Solvable potentials from below for a Morse-like well

(a) A particle on the line has H = −d²/dx² + V with V = (1/4)e^(−3x) − (1/4)e^(−2x) − 10e^(−x) (ħ²/2m = 1). E₀ < E₁ < … are its levels. Bound the first levels from below, each by its own solvable potential, and enclose the spacing E₁ − E₀.
(b) As in (a), with V = 2e^(−3x) − (1/4)e^(−2x) − 10e^(−x).

Bounds are rounded outwards (lower ones down, upper ones up). Percentages and bounds on E₁ − E₀ come from the rounded numbers as printed.

(a) Put y = e^(−x) > 0, so that y′ = −y and V = y³/4 − y²/4 − 10y.

By the min–max principle, V ≥ V₀ + C everywhere puts each level at least C above the matching level of V₀. The best V₀ can differ for each n.

Level n = 0. The Morse potential V₀ = 169y²/100 − 689y/50 has levels eₙ = −(24/5 − n)² for n < 24/5, and a continuum from 0. Since
  V − V₀ = y³/4 − 97y²/50 + 189y/50 = (1/4)y(y − 97/25)² + 41y/2500 ≥ 0
min–max gives E₀ ≥ −576/25.

Level n = 1. The Morse potential V₀ = 25y²/16 − 105y/8 has levels eₙ = −(19/4 − n)² for n < 19/4, and a continuum from 0. Since
  V − V₀ + 3/5 = y³/4 − 29y²/16 + 25y/8 + 3/5 = (1/4)y(y − 37/10)² + (3/80)(y − 4)² + y/400 ≥ 0
min–max gives E₁ ≥ −225/16 − 3/5 = −1173/80.

Level n = 2. With the same comparison to V₀ = 25y²/16 − 105y/8, min–max gives E₂ ≥ −121/16 − 3/5 = −653/80.

Upper bounds. The eigenvalues of H on any two-dimensional subspace, its Ritz values, lie above E₀ and E₁ in turn. Take φ = y⁴ e^(−3y/2) and the orthogonal χ = (y − 8/3)φ. Matrix elements are taken as (g, Hh) = ∫(g′h′ + Vgh). Averaging over the normalized φ², ⟨yⁿ⁺¹⟩/⟨yⁿ⟩ = (n + 8)/3, so ⟨y⟩ = 8/3, ⟨y²⟩ = 8, ⟨y³⟩ = 80/3, ⟨y⁴⟩ = 880/9 and ⟨y⁵⟩ = 3520/9. Then
  (φ, Hφ) = ⟨y³/4 + 2y² − 22y + 16⟩ = 20/3 + 16 − 176/3 + 16 = −20
  (φ, Hχ) = ⟨y⁴/4 + 4y³/3 − 173y²/6 + 236y/3 − 128/3⟩ = 220/9 + 320/9 − 692/3 + 1888/9 − 128/3 = −32/9
  (χ, Hχ) = ⟨y⁵/4 + 2y⁴/3 − 305y³/9 + 1481y²/9 − 2368y/9 + 1024/9⟩ = 880/9 + 1760/27 − 24400/27 + 11848/9 − 18944/27 + 1024/9 = −328/27
  ‖χ‖² = ⟨y² − 16y/3 + 64/9⟩ = 8 − 128/9 + 64/9 = 8/9
The Ritz values solve (E + 20)(E + 41/3) = 128/9, so E₀ ≤ −101/6 − √((19/6)² + 128/9) = −101/6 − √97/2 < −21.7 and E₁ ≤ −101/6 + √((19/6)² + 128/9) = √97/2 − 101/6 < −11.9.

So −23.1 ≤ E₀ ≤ −21.7 and −14.7 ≤ E₁ ≤ −11.9, which gives 7.0 ≤ E₁ − E₀ ≤ 11.2. Numerically (not certified) the levels are −21.79, −11.98 and −5.32, so the lower bounds −23.1, −14.7 and −8.2 miss by 13%, 28% and 29% of the first spacing.

(b) Put y = e^(−x) > 0, so that y′ = −y and V = 2y³ − y²/4 − 10y.

Level n = 0. The Morse potential V₀ = 81y²/16 − 27y/2 has levels eₙ = −(5/2 − n)² for n < 5/2, and a continuum from 0. Since
  V − V₀ + 1/27 = 2y³ − 85y²/16 + 7y/2 + 1/27 = (y − 4/3)²(2y + 1/48) ≥ 0
min–max gives E₀ ≥ −25/4 − 1/27 = −679/108.

Level n = 1. With the same comparison to V₀ = 81y²/16 − 27y/2, min–max gives E₁ ≥ −9/4 − 1/27 = −247/108.

Level n = 2. With the same comparison to V₀ = 81y²/16 − 27y/2, min–max gives E₂ ≥ −1/4 − 1/27 = −31/108.

Upper bounds. Take φ = y^(3/2) e^(−5y/2) and the orthogonal χ = (y − 3/5)φ. Averaging over the normalized φ², ⟨yⁿ⁺¹⟩/⟨yⁿ⟩ = (n + 3)/5, so ⟨y⟩ = 3/5, ⟨y²⟩ = 12/25, ⟨y³⟩ = 12/25, ⟨y⁴⟩ = 72/125 and ⟨y⁵⟩ = 504/625. Then
  (φ, Hφ) = ⟨2y³ + 6y² − 35y/2 + 9/4⟩ = 24/25 + 72/25 − 21/2 + 9/4 = −441/100
  (φ, Hχ) = ⟨2y⁴ + 24y³/5 − 118y²/5 + 57y/4 − 27/20⟩ = 144/125 + 288/125 − 1416/125 + 171/20 − 27/20 = −84/125
  (χ, Hχ) = ⟨2y⁵ + 18y⁴/5 − 1449y³/50 + 3241y²/100 − 54y/5 + 81/100⟩ = 1008/625 + 1296/625 − 8694/625 + 9723/625 − 162/25 + 81/100 = −843/2500
  ‖χ‖² = ⟨y² − 6y/5 + 9/25⟩ = 12/25 − 18/25 + 9/25 = 3/25
The Ritz values solve (E + 441/100)(E + 281/100) = 2352/625, so E₀ ≤ −361/100 − √((4/5)² + 2352/625) < −5.70 and E₁ ≤ −361/100 + √((4/5)² + 2352/625) < −1.51.

So −6.29 ≤ E₀ ≤ −5.70 and −2.29 ≤ E₁ ≤ −1.51, which gives 3.41 ≤ E₁ − E₀ ≤ 4.78. Numerically (not certified) the levels are −5.734, −1.538 and −0.032, so the lower bounds −6.29, −2.29 and −0.29 miss by 13%, 18% and 6.1% of the first spacing.